The mixture A₆B₃ in a one-dimensional trap, with Gaussian forces

Six bosons A of mass 1 and three bosons B of mass 1 move in ℝ, each with p²/2m + ½mx² (ħ = ω = 1). A pair at distance r has V = −0.4 exp(−r²/2.25) for AA, V = −0.2 exp(−r²/2.25) for AB and V = 0.2 exp(−r²/2.25) for BB. E is the ground-state energy.

Bounds, including those on the pairs' levels, are rounded outwards (lower ones down, upper ones up). The gap and percentages come from the printed numbers.

The total mass is 6 + 3 = 9. Post's identity makes H − 1/2 a sum of pair terms ½wp² + ½kr² + V, with k = mm′/9 and w = (m + m′)²/(9mm′). Bazley's projection certifies their levels.
pair | number | k | w | √(wk) | first order | level ≥
AA | 15 | 1/9 | 4/9 | 0.2222 | 0.1111 − 0.2910 | −0.1977
AB | 18 | 1/9 | 4/9 | 0.2222 | 0.1111 − 0.1455 | −0.0395
BB | 3 | 1/9 | 4/9 | 0.2222 | 0.1111 + 0.1455 | 0.2498
So E ≥ 0.5 − 15 × 0.1977 − 18 × 0.0395 + 3 × 0.2498 = −2.4271.

The internal kinetic energy of A₆ and B₃ can be reshared, since any normalized mix of pᵢ − P/N, pⱼ − P′/N′ and two species' relative momentum is conjugate to r, with P and P′ their total momenta. A share s from N bosons of total mass M gives like pairs w = 4s/M, and n unlike pairs √w = Σ√(s(N − 1)²/Mn) + √((M + M′)²/9MM′n). A gives 0.75 (was 2/3) to AA and 0.25 (was 1/3) to AB; B gives 0.91 (was 2/3) to AB and 0.09 (was 1/3) to BB (0.31 s to optimize).
pair | w, rounded down | √(wk) | first order | level ≥
AA | 0.75 × 2/3 ≥ 0.50000 | 0.2357 | 0.1179 − 0.2870 | −0.1868
AB | [√(0.25 × 25/108) + √(0.91 × 2/27) + √(1/36)]² ≥ 0.44470 | 0.22229 | 0.1111 − 0.1455 | −0.0394
BB | 0.09 × 4/3 ≥ 0.12000 | 0.11547 | 0.0577 + 0.1654 | 0.2145
Now E ≥ 0.5 − 15 × 0.1868 − 18 × 0.0394 + 3 × 0.2145 = −2.3677.

From above take exp(−½Σar²), with a = 0.18 for AA, 0.15 for AB and 0.083 for BB. A pair has ⟨r²⟩ = (1/2)R and ⟨exp(−r²/2.25)⟩ = (1 + R/2.25)^(−1/2), where R is its resistance in a network of conductances a. Modes within A have stiffness 6 × 0.18 + 3 × 0.15 = 1.53 and within B have stiffness 6 × 0.15 + 3 × 0.083 = 1.149. Energies are rounded up.
pair | R | (1/4)a(1/m + 1/m′) | (1/4)kR | ⟨V⟩ | all such pairs
AA | 2/1.53 ≈ 1.30719 | 0.090000 | 0.036311 | −0.318124 | −2.877195
AB | (5/6)/1.53 + (2/3)/1.149 + 1/2.700 ≈ 1.49525 | 0.075000 | 0.041535 | −0.155017 | −0.692676
BB | 2/1.149 ≈ 1.74064 | 0.041500 | 0.048352 | 0.150176 | 0.720084
With the centre of mass, E ≤ −2.3497.

So −2.3677 ≤ E ≤ −2.3497. The gap 0.0180 is 0.22% of the trial state's Σ|⟨V⟩| = 8.01, and resharing closed 77% of Post's. Gaussians of the unrounded widths overshoot the reshared levels by totals of 0.0092 for AA, 0.0048 for AB and 0.0038 for BB, leaving 0.0002 for the trial state's extra kinetic energy and rounding. Attraction wins, as E is below the free 4.5. Without the trap this state has internal energy −4.287 or less, so some of the atoms bind by themselves.

Changing only AB gives:
V for AB | A's share to AB | Post | reshared | upper
0.2 exp(−r²/2.25) | 0.08 | 2.780 | 2.948 | 2.985
−0.1 exp(−r²/2.25) | 0.21 | −1.051 | −0.988 | −0.971
−0.4 exp(−r²/2.25) | 0.328 | −5.275 | −5.197 | −5.172